H₅⁴⁺ as an irregular planar cluster, lowest π state: a lower bound from the local energy, built term by term

An electron moves around these fixed nuclei, with positions (x, y, z) in bohr:
  1: charge 1 at (−0.1, 0.7, 0)
  2: charge 1 at (1.3, −1, 0)
  3: charge 1 at (−0.6, −1.3, 0)
  4: charge 1 at (−2.1, 0.5, 0)
  5: charge 1 at (1.5, 1.1, 0)
E is the lowest level that is odd in z. In atomic units, without the constant repulsion between the nuclei, H = −∇²/2 + V, where V is the sum over the nuclei of −(charge)/(distance from the nucleus). The lowest such state is χ = z times a positive function, as it has no nodes beyond those that its symmetry forces. Since ∇²χ = 0, ∇²(χf) = χΔf, where Δf = ∇²f + 2∇χ·∇f/χ.
A variational calculation with many Gaussians gives E ≈ −1.5557 (computed). The task is to prove a lower bound without a basis set.

Terms that are alike share a coefficient, and are written as sums:
  Σ is over all the nuclei
  Σ_A is over nucleus 1
  Σ_B is over nucleus 2
  Σ_C is over nucleus 3
  Σ_D is over nucleus 4
  Σ_F is over nucleus 5
  Σ_K is over the pair (1, 5), 1.6 apart
  Σ_L is over the pair (2, 3), 1.9 apart
  Σ_M is over the pair (1, 4), 2.0 apart
  Σ_N is over the pair (1, 3), 2.1 apart
  Σ_O is over the pair (2, 5), 2.1 apart
Inside a sum, a is the electron's distance from the first nucleus and b from the second. So |∇a| = 1 and Δa = 4/a, and c = ∇a·∇b is the cosine of the angle between the directions to the two nuclei. Also r² = x² + y² + z².

The local energy of φ = χ exp(−S) is
  W = Hφ/φ = V + ΔS/2 − |∇S|²/2.
For any state ψ of this symmetry, integration by parts gives ⟨ψ|H − W|ψ⟩ = ∫|∇ψ − ψ∇φ/φ|²/2 ≥ 0, so E ≥ inf W (Barta's inequality). Here S must be finite inside the region. It may have cusps, but no kink across a surface, which would add a delta function to W. W is concave in the coefficients of S, so optimizing them is a convex problem with one constraint for each configuration, and only a few constraints are active. Adding a multiple of f to S changes W at the rate Δf/2 − ∇S·∇f. It can raise the best bound by at most its coefficient times the sum of these rates, weighted by the active constraints' Lagrange multipliers. Limits are for ε → 0⁺. Where W diverges, the constraint is that its leading coefficient is not negative, and the rates are those of that coefficient. The rates use the printed coefficients. Multipliers and optimized values are only computed. The multipliers add up to 1, apart from those where W diverges, and negligible ones are left out. “Proved” means that W ≥ the bound was verified for all configurations by interval arithmetic on boxes, with 1/r as a coordinate far away, and with each pole bounded through its coefficient. Proved bounds are rounded down, and the gaps and their percentages come from the bounds and E as printed.

Start with S = α Σ_A(a) + β Σ_B(a) + γ Σ_C(a) + δ Σ_D(a) + η Σ_F(a), a product of orbitals on all the nuclei. W's poles at the nuclei must not be negative, so α ≥ 1/2, β ≥ 1/2, γ ≥ 1/2, δ ≥ 1/2 and η ≥ 1/2. But far away all the ∇a are parallel, so |∇S|² tends to at least 25/4, and the best bound is only −25/8. S needs each cusp only near its own nucleus.

Each new term comes from a scan of simple ones, with additive constants sized from the variational calculation. Every candidate in turn is added, with all the coefficients roughly optimized, and one is picked by how close its bound comes to the computed E, with a penalty for a long formula. The other candidates shown are sampled afterwards, favouring those that gain, but leaving out any that beat it or nearly tie. Pairs of the candidates shown are tried too, though some may be skipped. A pair is kept only if it looks clearly better than those tried that include the term picked and have no tiny coefficient. The search also tries dropping a term that it added earlier, or changing any additive constant in it. These tries are reported only when they are adopted.

Round 1. About 380 candidates are tried for a term ζf, including these:
  f = ln(Σ(exp(−0.6a))), for which, with m for the sum, ∇m = Σ((−0.6 exp(−0.6a))∇a), Δm = Σ((0.36 − 2.4/a) exp(−0.6a)) and Δf = Δm/m − |∇m|²/m².
  f = y²/√(3 + r²), Δf = −9y²/((3 + r²)√(3 + r²)) + 3r²y²/((3 + r²)²√(3 + r²)) + 2/√(3 + r²).
  f = Σ_K(ab/(0.5 + a + b)), Δf = Σ_K(4a/(b(0.5 + a + b)) + 4b/(a(0.5 + a + b)) + 2c/(0.5 + a + b) − 2a(3 + c)/(0.5 + a + b)² − 2b(3 + c)/(0.5 + a + b)² + 4ab(1 + c)/(0.5 + a + b)³).
  f = Σ_M(1/(3 + ab)), Δf = Σ_M(−4a/(b(3 + ab)²) − 4b/(a(3 + ab)²) − 2c/(3 + ab)² + 2a²/(3 + ab)³ + 2b²/(3 + ab)³ + 4abc/(3 + ab)³).
  f = y²/√(1 + r²), Δf = −9y²/((1 + r²)√(1 + r²)) + 3r²y²/((1 + r²)²√(1 + r²)) + 2/√(1 + r²).
With all the coefficients optimized again:
  f | best ζ | bound
  ln(Σ(exp(−0.6a))) | −1.3 | −1.588
  y²/√(3 + r²) | no gain (meaning under about 1% of what is left to gain)
  Σ_K(ab/(0.5 + a + b)) | 0.80 | −2.268
  Σ_M(1/(3 + ab)) | −6.4 | −2.164
  y²/√(1 + r²) | no gain
Keep ln(Σ(exp(−0.6a))), so that S = α Σ_A(a) + β Σ_B(a) + γ Σ_C(a) + δ Σ_D(a) + η Σ_F(a) + ζ ln(Σ(exp(−0.6a))).
With ζ = −1.34, η = 0.11, δ = 0.08, γ = 0.15, β = 0.13 and α = 0.228, E ≥ −1.59 is proved, which leaves a gap of 0.034 to the computed E.
At the optimum, the active constraints are:
  (1) (0.1, 0.3, 1.6), 1.7 from nucleus 1: multiplier 0.71
  (2) (−1.3, −1.9, 0), 0.92 from nucleus 3: multiplier 0.12
  (3) (2, −1.4, 0), 0.81 from nucleus 2: multiplier 0.09
  (4) (−0.2, 2, 0), 1.3 from nucleus 1: multiplier 0.08

Round 2. About 290 candidates are tried for a term κf, including these:
  f = √(1 + r²), Δf = 5/√(1 + r²) − r²/((1 + r²)√(1 + r²)).
  f = Σ_N((a − b)⁴), Δf = Σ_N(16(a − b)³/a − 16(a − b)³/b + 24(1 − c)(a − b)²).
  f = ln(Σ(1/(3 + a))), for which, with m for the sum, ∇m = Σ((−1/(3 + a)²)∇a), Δm = Σ(2/(3 + a)³ − 4/(a(3 + a)²)) and Δf = Δm/m − |∇m|²/m².
  f = Σ_L(ln(a + b)), Δf = Σ_L(4/(a(a + b)) + 4/(b(a + b)) − 2(1 + c)/(a + b)²).
  f = Σ_O(a/(5 + b)), Δf = Σ_O(4/(a(5 + b)) − 4a/(b(5 + b)²) − 2c/(5 + b)² + 2a/(5 + b)³).
  f = √(10 + r²), Δf = 5/√(10 + r²) − r²/((10 + r²)√(10 + r²)).
With all the coefficients optimized again:
  f | rates at (1), (2), (3), (4) | weighted sum | best κ | bound
  √(1 + r²) | 0.147, −0.401, −0.491, −0.175 | −0.0019 | no gain
  Σ_N((a − b)⁴) | 2.6, −39, 0.37, −28 | −5.0 | −0.00039 | −1.588
  ln(Σ(1/(3 + a))) | 0.013, 0.013, 0.00059, 0.019 | 0.012 | 1.4 | −1.573
  Σ_L(ln(a + b)) | −0.076, −0.018, 0.049, −0.22 | −0.069 | −0.041 | −1.586
  Σ_O(a/(5 + b)) | −0.010, −0.022, 0.14, −0.11 | −0.0059 | −0.82 | −1.585
  √(10 + r²) | 0.15, −0.19, −0.26, −0.036 | 0.057 | 0.46 | −1.570
Keep √(10 + r²), so that S = α Σ_A(a) + β Σ_B(a) + γ Σ_C(a) + δ Σ_D(a) + η Σ_F(a) + ζ ln(Σ(exp(−0.6a))) + κ√(10 + r²).
With κ = 0.46, ζ = −1.7, η = 0.02, δ = 0, γ = 0.037, β = 0.041 and α = 0.102, E ≥ −1.5703 is proved, which leaves a gap of 0.015.
At the optimum, the active constraints are:
  (1) (0.65, 0, 1.01), 1.4 from nucleus 1: multiplier 0.436
  (2) (−2, −2.1, 0), 1.6 from nucleus 3: multiplier 0.37
  (3) (−0.3, 2.1, 0), 1.4 from nucleus 1: multiplier 0.19
  (4) (2.8, −0.2, 0), 1.7 from nucleus 2: multiplier 0.004

Round 3. About 280 candidates are tried for a term νf, including these:
  f = Σ_L(ln(10 + (a − b)²)), Δf = Σ_L(8(a − b)/(a(10 + (a − b)²)) − 8(a − b)/(b(10 + (a − b)²)) + 4(1 − c)/(10 + (a − b)²) + 8(a − b)²(c − 1)/(10 + (a − b)²)²).
  f = Σ_L(ln(3 + (a − b)²)), Δf = Σ_L(8(a − b)/(a(3 + (a − b)²)) − 8(a − b)/(b(3 + (a − b)²)) + 4(1 − c)/(3 + (a − b)²) + 8(a − b)²(c − 1)/(3 + (a − b)²)²).
  f = ln(Σ(1/(3 + a)²)), for which, with m for the sum, ∇m = Σ((−2/(3 + a)³)∇a), Δm = Σ(6/(3 + a)⁴ − 8/(a(3 + a)³)) and Δf = Δm/m − |∇m|²/m².
  f = Σ_K((a − b)³), Δf = Σ_K(−12a²/b + 48a + 12b²/a − 48b − 12ac + 12bc).
  f = Σ_N((a − b)²/(a + b)²), Δf = Σ_N(8(a − b)/(a(a + b)²) − 8(a − b)/(b(a + b)²) + 4(1 − c)/(a + b)² − 8(a − b)²/(a(a + b)³) − 8(a − b)²/(b(a + b)³) + 12(1 + c)(a − b)²/(a + b)⁴).
  f = ln(Σ(1/(1 + a)⁴)), for which, with m for the sum, ∇m = Σ((−4/(1 + a)⁵)∇a), Δm = Σ(20/(1 + a)⁶ − 16/(a(1 + a)⁵)) and Δf = Δm/m − |∇m|²/m².
  f = Σ_K(ln(a² + b²)), Δf = Σ_K(20/(a² + b²) − 4a²/(a² + b²)² − 4b²/(a² + b²)² − 8abc/(a² + b²)²).
With all the coefficients optimized again:
  f | rates at (1), (2), (3), (4) | weighted sum | best ν | bound
  Σ_L(ln(10 + (a − b)²)) | 0.055, −0.15, 0.031, −0.20 | −0.026 | −0.015 | −1.5692
  Σ_L(ln(3 + (a − b)²)) | 0.14, −0.32, 0.10, −0.42 | −0.040 | no gain
  ln(Σ(1/(3 + a)²)) | −0.16, 0.19, 0.073, 0.14 | 0.015 | 0.36 | −1.5654
  Σ_K((a − b)³) | −0.93, 0.82, −1.5, −2.3 | −0.40 | −0.0017 | −1.5690
  Σ_N((a − b)²/(a + b)²) | 0.085, 0.015, −0.0096, 0.012 | 0.041 | 0.033 | −1.5683
  ln(Σ(1/(1 + a)⁴)) | −0.042, 0.68, 0.40, 0.61 | 0.31 | 0.018 | −1.5641
  Σ_K(ln(a² + b²)) | 0.70, −0.49, −0.012, −0.43 | 0.12 | 0.0028 | −1.5693
Keep ln(Σ(1/(1 + a)⁴)), so that S = α Σ_A(a) + β Σ_B(a) + γ Σ_C(a) + δ Σ_D(a) + η Σ_F(a) + ζ ln(Σ(exp(−0.6a))) + κ√(10 + r²) + ν ln(Σ(1/(1 + a)⁴)).
With ν = 0.018, κ = 0.45, ζ = −1.77, η = 0.017, δ = −0.014, γ = 0.04, β = 0.031 and α = 0.109, E ≥ −1.5643 is proved, which leaves a gap of 0.0086.
At the optimum, the active constraints are:
  (1) (0.63, −0.06, 1.17), 1.6 from nuclei 1 and 2: multiplier 0.46
  (2) (−0.33, 1.95, 0), 1.3 from nucleus 1: multiplier 0.19
  (3) (−1.8, −1.6, 0), 1.2 from nucleus 3: multiplier 0.18
  (4) (0, −0.2, 3.7), 3.8 from nucleus 1: multiplier 0.17
  (5) (1.3 + ε, −1, 0), on nucleus 2: εW → 2β − 0.609ζ − 7.72ν − 1 (to three digits), multiplier 0.022
  (6) (ε − 0.6, −1.3, 0), on nucleus 3: εW → 2γ − 0.6ζ − 7.72ν − 1 (to three digits), multiplier 0.01

Round 4. About 280 candidates are tried for a term τf, including these:
  f = Σ_O((a − b)³), Δf = Σ_O(−12a²/b + 48a + 12b²/a − 48b − 12ac + 12bc).
  f = x/√(1 + r²), Δf = 3r²x/((1 + r²)²√(1 + r²)) − 7x/((1 + r²)√(1 + r²)).
  f = (x³ − 3xy²)/(3 + r²)², Δf = −44x³/(3 + r²)³ + 132xy²/(3 + r²)³ + 24r²x³/(3 + r²)⁴ − 72r²xy²/(3 + r²)⁴.
  f = Σ_L(ln(a + b)).
  f = Σ_O((a − b)²/(a + b)²), Δf = Σ_O(8(a − b)/(a(a + b)²) − 8(a − b)/(b(a + b)²) + 4(1 − c)/(a + b)² − 8(a − b)²/(a(a + b)³) − 8(a − b)²/(b(a + b)³) + 12(1 + c)(a − b)²/(a + b)⁴).
  f = Σ_D(ln(2 + a)), Δf = Σ_D(4/(a(2 + a)) − 1/(2 + a)²).
With all the coefficients optimized again:
  f | rates at (1), (2), (3), (4), (5), (6) | weighted sum | best τ | bound
  Σ_O((a − b)³) | −0.93, −3.0, 0.40, −0.16, 27, 0 | −0.36 | no gain
  x/√(1 + r²) | −0.33, 0.12, 0.29, 0.0062, 0, 0 | −0.076 | −0.0053 | −1.5637
  (x³ − 3xy²)/(3 + r²)² | −0.041, −0.22, −0.18, −0.000010, 0, 0 | −0.093 | −0.018 | −1.5627
  Σ_L(ln(a + b)) | 0.157, −0.217, −0.119, −0.249, 1.04, 1.04 | 0.00052 | no gain
  Σ_O((a − b)²/(a + b)²) | 0.11, −0.033, 0.0039, 0.0043, −3.8, 0 | −0.038 | no gain
  Σ_D(ln(2 + a)) | −0.0083, 0.046, 0.034, −0.14, 0, 0 | −0.013 | −0.044 | −1.5637
Keep (x³ − 3xy²)/(3 + r²)², so that S = α Σ_A(a) + β Σ_B(a) + γ Σ_C(a) + δ Σ_D(a) + η Σ_F(a) + ζ ln(Σ(exp(−0.6a))) + κ√(10 + r²) + ν ln(Σ(1/(1 + a)⁴)) + τ(x³ − 3xy²)/(3 + r²)².
With τ = −0.018, ν = 0.017, κ = 0.44, ζ = −1.738, η = 0.022, δ = −0.006, γ = 0.044, β = 0.0372 and α = 0.1116, E ≥ −1.563 is proved, which leaves a gap of 0.0073.

So far, S = 0.1116 Σ_A(a) + 0.0372 Σ_B(a) + 0.044 Σ_C(a) − 0.006 Σ_D(a) + 0.022 Σ_F(a) − 1.738 ln(Σ(exp(−0.6a))) + 0.44√(10 + r²) + 0.017 ln(Σ(1/(1 + a)⁴)) − 0.018(x³ − 3xy²)/(3 + r²)²
gives E ≥ −1.563. The gap is 0.47% of the binding energy, −E.

The search went further. Those steps are left out, as each gained little or was not proved, but they did lead to a better bound. The best one proved is E ≥ −1.5624, which leaves a gap of 0.0067, and comes from
  S = 0.106 Σ_A(a) + 0.034 Σ_B(a) + 0.044 Σ_C(a) − 0.01 Σ_D(a) + 0.02 Σ_F(a) − 1.69 ln(Σ(exp(−0.6a))) + 0.49√(10 + r²) + 0.0124 ln(Σ(1/(1 + a)⁴)) − 0.02(x³ − 3xy²)/(3 + r²)² + 0.4z²/(10 + r²)².